Two spinless fermions in a box with a barrier, in one dimension

Two spinless fermions (ħ = m = 1) move in the continuum between hard walls at x = ±6, in the potential v(x) = 4χ[0, 1], where χ is 1 on its interval and 0 elsewhere. They have the softened dipolar repulsion w(r) = 2/(r² + 1)^(3/2). E is the lowest level, and E′ the second level.

Bounds, including those on w, one-particle levels and Onsager's cost, are rounded outwards (lower ones down, upper ones up). Tabulated gaps come from the printed numbers.

The lowest one-particle levels are:
orbital | free wavenumber | energy to first order in v | certified at least
1 | (1/12)π | 0.0343 + 0.6516 | 0.1220
2 | (1/6)π | 0.1371 + 0.0577 | 0.1719
3 | (1/4)π | 0.3084 + 0.5455 | 0.4871
4 | (1/3)π | 0.5483 + 0.1955 | 0.6855
Dropping w gives E ≥ 0.1220 + 0.1719 = 0.2939, and w ≥ w(12) ≥ 0.001 raises that to 0.2949.

Onsager: w is positive definite, so the two particles with countercharges 0.4 and 0.4 at −3 and 3.25 have energy ≥ 0, self-terms included. In place of their repulsion, v gains 0.4w(|x + 3|) + 0.4w(|x − 3.25|), at a cost of ½(2 + 0.4² + 0.4²)w(0) + 0.16w(6.25) ≤ 2.322. The new levels give E ≥ 0.456 + 0.576 − 2.322 = −1.290, worse than dropping w.

A preliminary trial state gives E ≤ 0.31. Bazley's inequality w ≥ P[P(w + c)⁻¹P]⁻¹P − c holds for any projection P and shift c > 0. If P keeps the orbital products with energy under the cutoff 0.31 + c, all others stay at or above 0.31, and a finite matrix gives the bound. For the orbitals (1,2) alone, ⟨w⟩ ≈ 0.016 − 0.003 ≈ 0.013 would become 1/3.202 − 0.3 ≈ 0.012 at c = 0.3. The cutoff 0.61 keeps (1,2) and (1,3), where 1/(w + 0.3) ≈ [[3.202, −0.012], [−0.012, 2.261]]. From unrounded entries and orbital energies, H becomes [[0.3063, 0.0016], [0.0016, 0.7516]], which gives 0.306. The final trial state's main configurations in the first eight orbitals have these uncertified weights.
orbitals | energy | in that matrix's lowest state | in the final trial state
(1,2) | 0.1220 + 0.1719 = 0.2939 | 1.0000 | 0.9992
(2,3) | 0.1719 + 0.4871 = 0.6590 | left out | 0.0005
all others | – | under 0.0005 | 0.0003

Rayleigh–Ritz gives upper bounds, and gaps are relative to w's effect, 0.0127.
c | cutoff | states | lower | upper | gap | time
0.3 | 0.61 | 2 | 0.30629 | 0.30707 | 6.1% | 30 ms
1 | 1.31 | 8 | 0.30657 | 0.30669 | 0.94% | 30 ms
3 | 3.31 | 25 | 0.306614 | 0.306643 | 0.23% | 30 ms
10 | 10.31 | 97 | 0.306617 | 0.306637 | 0.16% | 40 ms
At the fixed cutoff 3.31, c = 0.15 gives 0.306555, c = 1.5 gives 0.306607, c = 3 gives 0.306614 and c = 3.3 gives only the omitted states' 3.31 − 3.3 = 0.01. Altogether 0.306617 ≤ E ≤ 0.306637. Even without w, the enclosures of the orbital energies would leave a gap of 2.1×10⁻⁵.

The same method encloses the other states.
state | bound without w | main orbitals and weight | lower | upper | minus E
second level | 0.6091 | (2,3), 99% | 0.676215 | 0.676256 | [0.369578, 0.369639]
third level | 0.6590 | (1,3), 93% | 0.783808 | 0.783863 | [0.477171, 0.477246]

Other repulsions give:
w | E | E′ − E
0.2/(r² + 1)^(3/2) | [0.29526, 0.29529] | [0.33447, 0.33455]
0.5/(r² + 1)^(3/2) | [0.29720, 0.29723] | [0.36102, 0.36111]
1/(r² + 1)^(3/2) | [0.30039, 0.30042] | [0.36729, 0.36737]
3/(r² + 1)^(3/2) | [0.31265, 0.31268] | [0.37160, 0.37167]